Uncertainty principles compared for an inverse-square-plus-cubic potential in three dimensions

(a) A particle in three dimensions has H = −∇² + V with V = 9r³ + 2/r² (ħ²/2m = 1). E₀ is its lowest energy. Find which inequalities for the kinetic energy T bound E₀, and how well.
(b) A particle in three dimensions has H = −∇² + V with V = 9r³ + 8/r² (ħ²/2m = 1). E₀ is its lowest energy with angular momentum ℓ = 3. The rest is as in (a).

Bounds are rounded outwards (lower ones down, upper ones up). Gaps and percentages come from the rounded numbers as printed.

(a) The ground state has no node, so work among radial states. Here ∇²ψ = ψ″ + 2ψ′/r, with weight r².

The radial field r^q has divergence (q + 2)r^(q − 1), so Cauchy–Schwarz gives 4T⟨r^(2q)⟩ ≥ (q + 2)²⟨r^(q − 1)⟩². The power means ⟨r^k⟩^(1/k) grow with k.

Hardy, q = −1. T ≥ (1/4)⟨1/r²⟩, so H ≥ U = 9r³ + 9/(4r²), and
  r²(U − 38/5) = 9r⁵ − 38r²/5 + 9/4 = (r − 7/10)²(9r³ + 63r²/5 + 4500r/343 + 225/49) + 3789r³/34300 + 37r²/24500 ≥ 0
gives E₀ ≥ 38/5 = 7.6.

Coulomb, q = 0. With s = 1/⟨1/r⟩, T ≥ 1/s², while ⟨r³⟩ ≥ s³ and ⟨1/r²⟩ ≥ 1/s². So ⟨H⟩ ≥ F = 9s³ + 3/s², and
  s²(F − 109/12) = 9s⁵ − 109s²/12 + 3 = (s − 3/4)²(9s³ + 27s²/2 + 243s/16 + 17543/6912) + (24649/6912)(s − 417/628)² ≥ 0
gives E₀ ≥ 109/12 > 9.083.

Heisenberg, q = 1. With s = √⟨r²⟩, T ≥ 9/(4s²), while ⟨r³⟩ ≥ s³ and ⟨1/r²⟩ ≥ 1/s². So ⟨H⟩ ≥ F = 9s³ + 17/(4s²), and
  s²(F − 56/5) = 9s⁵ − 56s²/5 + 17/4 = (s − 4/5)²(9s³ + 72s²/5 + 432s/25 + 404/125) + 4(s − 92/125)² + 921/62500 ≥ 0
gives E₀ ≥ 56/5 = 11.2.

Upper bound. The mean energy of any trial state is at least E₀. The state ψ = r e^(−a²r²/2) has ⟨rⁿ⁺²⟩/⟨rⁿ⟩ = (n + 5)/(2a²) and ⟨r⟩ = 8/(3√π·a), and kinetic energy 7a²/6. So ⟨H⟩ = 7a²/6 + 72/(√π·a³) + 4a²/3, which has a minimum near a = 1.89, and a = 15/8 gives E₀ ≤ 525/128 + 4096/(375√π) + 75/16 < 14.952.

So 11.200 ≤ E₀ ≤ 14.952, a gap of 48% of the zero-point energy (7.76). Numerically (uncertified) E₀ ≈ 14.9114. On the same scale the lower bounds 7.600, 9.083 and 11.200 miss it by 94%, 75% and 48%, and the upper by 0.52%.

(b) Writing ψ = r³Yf(r), with Y a spherical harmonic, makes f a radial function in 9 dimensions, with ∇²f = f″ + 8f′/r and weight r⁸.

The radial field r^q has divergence (q + 8)r^(q − 1), so Cauchy–Schwarz gives 4T⟨r^(2q)⟩ ≥ (q + 8)²⟨r^(q − 1)⟩².

Hardy, q = −1. T ≥ (49/4)⟨1/r²⟩, so H ≥ U = 9r³ + 81/(4r²), and
  r²(U − 10985/384) = 9r⁵ − 10985r²/384 + 81/4 = (r − 13/12)²(9r³ + 39r²/2 + 507r/16 + 2197/128) + 1955/18432 ≥ 0
gives E₀ ≥ 10985/384 > 28.60.

Coulomb, q = 0. With s = 1/⟨1/r⟩, T ≥ 16/s², while ⟨r³⟩ ≥ s³ and ⟨1/r²⟩ ≥ 1/s². So ⟨H⟩ ≥ F = 9s³ + 24/s², and
  s²(F − 63/2) = 9s⁵ − 63s²/2 + 24 = (s − 9/8)²(9s³ + 14624s²/729 + 8192s/243 + 512/27) + 553s⁴/2916 + 517s³/15552 ≥ 0
gives E₀ ≥ 63/2 = 31.5.

Heisenberg, q = 1. With s = √⟨r²⟩, T ≥ 81/(4s²), while ⟨r³⟩ ≥ s³ and ⟨1/r²⟩ ≥ 1/s². So ⟨H⟩ ≥ F = 9s³ + 113/(4s²), and
  s²(F − 35) = 9s⁵ − 35s² + 113/4 = s(s − 7/6)²(9s² + 21s + 147/4) + (133/6)(s − 343/304)² + 905/29184 ≥ 0
gives E₀ ≥ 35.

Upper bound. The state f = r e^(−a²r²/2) has ⟨rⁿ⁺²⟩/⟨rⁿ⟩ = (n + 11)/(2a²) and ⟨r⟩ = 256/(63√π·a), and kinetic energy 67a²/18. So ⟨H⟩ = 67a²/18 + 1536/(7√π·a³) + 16a²/9, which has a minimum near a = 2.02, and a = 2 gives E₀ ≤ 134/9 + 192/(7√π) + 64/9 = 22 + 192/(7√π) < 37.48.

So 35.00 ≤ E₀ ≤ 37.48, a gap of 12% of the height above the bottom of the well (21.0). Numerically (uncertified) E₀ ≈ 37.414. On the same scale the lower bounds 28.60, 31.50 and 35.00 miss it by 42%, 28% and 11%, and the upper by 0.31%.